Blume–Capel model on the strained kagome lattice, with J₁, J₂ and D

The infinite strained kagome lattice has sites (1,−1), (1,1) of type A and (2,0) of type B, repeated with periods (4,0) and (2,2), with metric R² = x² + 4y². Each site has a spin S = 0 or ±1, and H = Σ J SᵢSⱼ + Σ D Sᵢ², counting each pair once, with couplings labelled by symmetry class.

class | R² | example | pairs per site
1 | 4 | (−1,1) to (1,1), A–A | 2/3
2 | 5 | (1,1) to (2,0), A–B | 4/3

Bound the ground-state energy per site, E₀, for (J₁, J₂, D) = (3, −3, 2), (−3, 3, 1) and (−3, −1, 1).

With spatial averages Q = ⟨S²⟩ and C = ⟨SᵢSⱼ⟩, the energy per site is E = (2/3)J₁C₁ + (4/3)J₂C₂ + (2/3)DQ_A + (1/3)DQ_B. An inequality that holds in every state of a small cluster can be averaged over all the cluster's symmetry images. That makes it a linear constraint on these moments in any configuration, periodic or not. Below, a, b, c, … are the values on a cluster's sites, in order, and brackets give the classes of their pairs. Each step adds a constraint that the last optimum violates, and minimizes E again. The steps were picked from a wider search, with the final certificate known.

For (3, −3, 2), E = (4/3)Q_A + (2/3)Q_B + 2C₁ − 4C₂. Term by term, E ≥ −6 at the moments (Q_A, Q_B, C₁, C₂) = (0, 0, −1, 1).
On the pair a (−1,1), b (1,1) [types AA; in class 1], a² + b² + 2ab ≥ 0 in all 3² states, so L₁ = Q_A + C₁ ≥ 0. It was −1 at the last optimum; now linear programming gives E ≥ −14/3 at (1, 0, −1, 1).
On (2,0), (1,1) [types BA; in class 2], a² − ab ≥ 0 in all 3² states, so L₂ = Q_B − C₂ ≥ 0. It was −1; now E ≥ −4 at (1, 1, −1, 1).
On the triangle a (−1,1), b (1,1), c (0,2) [types AAB; ab in class 1; ac, bc in 2], a² + b² + 2c² + 2ab − 3ac − 3bc ≥ 0 in all 3³ states, so L₃ = Q_A + Q_B + C₁ − 3C₂ ≥ 0. It was −2; now E ≥ −4/3 at (1, 1, −1, 1/3).
On the sites of L₃, ab − ac − bc ≥ −1 in all 3³ states, so L₄ = 1 + C₁ − 2C₂ ≥ 0. It was −2/3; now E ≥ −8/9 at (1/3, 1, −1/3, 1/3).
On the sites of L₃, a² + b² + 2ab − ac − bc ≥ 0 in all 3³ states, so L₅ = Q_A + C₁ − C₂ ≥ 0. It was −1/3; now E ≥ −2/3 at (1/2, 1, 0, 1/2).
The certificate is E + 2/3 = (2/3)L₃ + (2/3)L₄ + (2/3)L₅, in which no term is negative. From above, a search of periodic cells suggests S = −1 at (1,1); S = +1 at (1,3); otherwise S = 0, with periods (4,0), (2,2) (3-site cell). Per cell SᵢSⱼ sums to −2 over 2 and 0 over 4 pairs, and the moments are (1, 0, −1, 0), so E₀ = −2/3.
Relative to the ordering energy (a uniformly random configuration’s energy minus this one’s), 4/3 + 2/3 = 2, the gap went 267%, 200%, 167%, 33%, 11%, 0, and dropping one constraint reopens it to 33% (L₃), 17% (L₄) or 11% (L₅).

For (−3, 3, 1), E = (2/3)Q_A + (1/3)Q_B − 2C₁ + 4C₂. With L₁ to L₅, E ≥ −6 at (0, 0, 1, −1).
On the sites of L₁, the integer N = a−b has ⟨N⟩ = 0 and ⟨N²⟩ = 2Q_A − 2C₁, so N(N−1) ≥ 0 gives L₆ = Q_A − C₁ ≥ 0. It was −1; now E ≥ −16/3 at (1, 0, 1, −1).
On the sites of L₂, a² + ab ≥ 0 in all 3² states, so L₇ = Q_B + C₂ ≥ 0. It was −1; now E ≥ −5 at (1, 1, 1, −1).
The certificate is E + 5 = (2/3)L₆ + (1/3)L₇ + (4/3)(1 − C₁) + (11/3)(1 + C₂). Take S = +1 on type A and S = −1 on type B. Per cell SᵢSⱼ sums to 2 over 2 and −4 over 4 pairs, which matches the optimum, so E₀ = −5.
Relative to the ordering energy, 2/3 + 5 = 17/3, the gap went 18%, 5.9%, 0, and dropping one constraint reopens it to 12% (L₆) or 5.9% (L₇). For general couplings the multipliers are 2D/3 on L₆, D/3 on L₇, (−2J₁ − 2D)/3 on (1 − C₁) and (4J₂ − D)/3 on (1 + C₂). Varying D alone, the proof holds for 0 ≤ D ≤ 3.

For (−3, −1, 1), E = (2/3)Q_A + (1/3)Q_B − 2C₁ − (4/3)C₂. With L₁ to L₇, E ≥ −7/3 at (1, 1, 1, 1).
The certificate is E + 7/3 = (1/3)L₂ + (2/3)L₆ + (4/3)(1 − C₁) + (1 − C₂). Take S = +1 everywhere. Per cell SᵢSⱼ sums to 2 over 2 and 4 over 4 pairs, which matches the optimum, so E₀ = −7/3.
Relative to the ordering energy, 2/3 + 7/3 = 3, dropping one constraint reopens the gap to 7.4% (L₆). Dropping just L₂ costs nothing. As Q_B = 1 + L₂ − (1 − C₂), and Q_B ≤ 1 always, any configuration within ε of E₀ has 1 − ε ≤ Q_B ≤ 1.

The searches whose results were kept took 0.1 s.